Bosons with frustrated hopping on the honeycomb lattice with second neighbours at filling 2/3

Each site of the infinite honeycomb lattice with second neighbours (short bonds to first and long bonds to second neighbours) holds any number of bosons, n = b†b. A site has 3 short bonds and 6 long bonds.
H = Σ_short K_ij + ¼ Σ_long K_ij + Σ u_i, with K_ij = b_i†b_j + h.c. and u = 5n(n − 1).
Bound e, the lowest energy per site at mean density ⟨n⟩ = 2/3.

Bounds and percentage ranges are rounded outwards (lower ends down, upper ends up). Gaps and other percentages come from the printed numbers.

Anderson's bound writes H as a sum of overlapping cluster Hamiltonians h, each at least its lowest level. A chemical potential handles the density: replacing u by v = u + 0.8n shifts e by 8/15. Each h conserves N = Σ n, so small N can be diagonalized (levels at or near the minimum are rounded down, to certified floors). For the tail of large N, h is bounded by a sum of one-site floors, since ±K_ij ≤ n_i + n_j.
A short bond has h = K₁₂ + (2/9)(v₁ + v₂). On |0, 2⟩, |1, 1⟩, |2, 0⟩ it is [116/45, √2, 0; √2, 16/45, √2; 0, √2, 116/45]. For N = 0…2 the lowest levels are 0, −0.8223, −0.8213. For whole n the floor is (10/9)n² − (29/15)n ≥ n − 82/45 on each end, so h ≥ N − 164/45, which is at least −0.6445 from N = 3 on.
A long bond has 1/4 times the h of a short bond.
So e ≥ −8/15 + 3/2 × (−0.8223) + 3 × (−0.2056) ≥ −2.384.

Trial states bound e from above. The best Gutzwiller product of one-site states that was found has probabilities P(0), P(1), … ≈ 0.346, 0.641, 0.013, <0.001, … with |⟨b⟩| = 0.60; its phases are optimized over a 8-site cell. From its unrounded amplitudes, on-site energy 0.13 and hopping −0.626 give e ≤ −0.496. Products of clusters of 2 sites, holding 1/3 of the short bonds, give −0.556. Those of 3 and 2 sites, holding 5/12 of the short bonds and 1/12 of the long bonds, give −0.558. Those of 4 sites, holding 1/2 of the short bonds and 1/6 of the long bonds, give −0.575.

In the table, a cluster's bonds first have equal weights within a class, each with its share of its ends. Then each u, n and bond gets its own weight. The chemical potential is optimized for every entry. Sectors up to the listed N are certified one by one. A 4-clique is four mutually bonded sites. Gaps from the reweighted bounds to −0.575 are relative to T = 0.703, the size of the hopping energy in the cluster product.
clusters | sites | N ≤ | states in the largest sector | e ≥ (equal) | e ≥ (reweighted) | gap | seconds
bonds | 2, 2 | 24 | 25 | −2.383 | −2.383 | 257% | 0.3
pairs of adjacent bonds of one class | 3, 3 | 5 | 21 | −2.308 | −2.299 | 245% | 0.1
triangles | 3, 3, 3 | 5 | 21 | −1.696 | −1.010 | 62% | 0.2
4-cliques | 4 | 7 | 120 | −0.842 | −0.797 | 32% | 0.2

Once averaged over the lattice's symmetries, a state has the same ⟨n⟩, ⟨u⟩ and ⟨K⟩ throughout each class, and reweighting exploits that. The optimum of the equally weighted 4-cliques has these uncertified averages:
part | averages | its best share of the class's u or K
α: 1 site of degree 3 | ⟨n⟩ = 0.55, ⟨u⟩ = 0.28 | 0.51
β: 3 sites of degree 3 | ⟨n⟩ = 0.73, ⟨u⟩ = 0.03 | 0.49
3 short bonds α–β | ⟨K⟩ = −0.68 | 1.00
3 long bonds β–β | ⟨K⟩ = 0.08 | 1.00
After reweighting, ⟨u⟩ = 0.12 on sites, ⟨K⟩ = −0.59 on short bonds and ⟨K⟩ = −0.05 on long bonds. Leaving the weights of n or of u unoptimized gives −0.817 or −0.828. With all weights free, also making equivalent sites agree on every P(n) up to n = 4 adds nothing visible. At the reweighted optimum (−0.797) the 4-site cluster has N = 2, 3 and 4 with weights 0.43, 0.48 and 0.09, and P(n) ≈ 0.346, 0.642, 0.012, <0.001, … on a site of degree 3, against 0.346, 0.641, 0.013, <0.001, … in the cluster product. Thus −0.797 ≤ e ≤ −0.575, and the Gutzwiller bound is too high by 11% to 43% of T.

With the hopping scaled by s, using reweighted 4-cliques:
s | e ≥ | Gutzwiller e ≤ | its largest |⟨b⟩|
1/4 | −0.165 | −0.102 | 0.50
1/2 | −0.359 | −0.217 | 0.53
3/4 | −0.572 | −0.348 | 0.57
5/4 | −1.031 | −0.661 | 0.63
3/2 | −1.273 | −0.844 | 0.66
2 | −1.771 | −1.251 | 0.70
As e is concave in s, the true hopping energy at s = 1 is at least (−1.771 + 0.575)/1 = −1.196 and at most (−0.575 + 0.165)/0.75 < −0.546.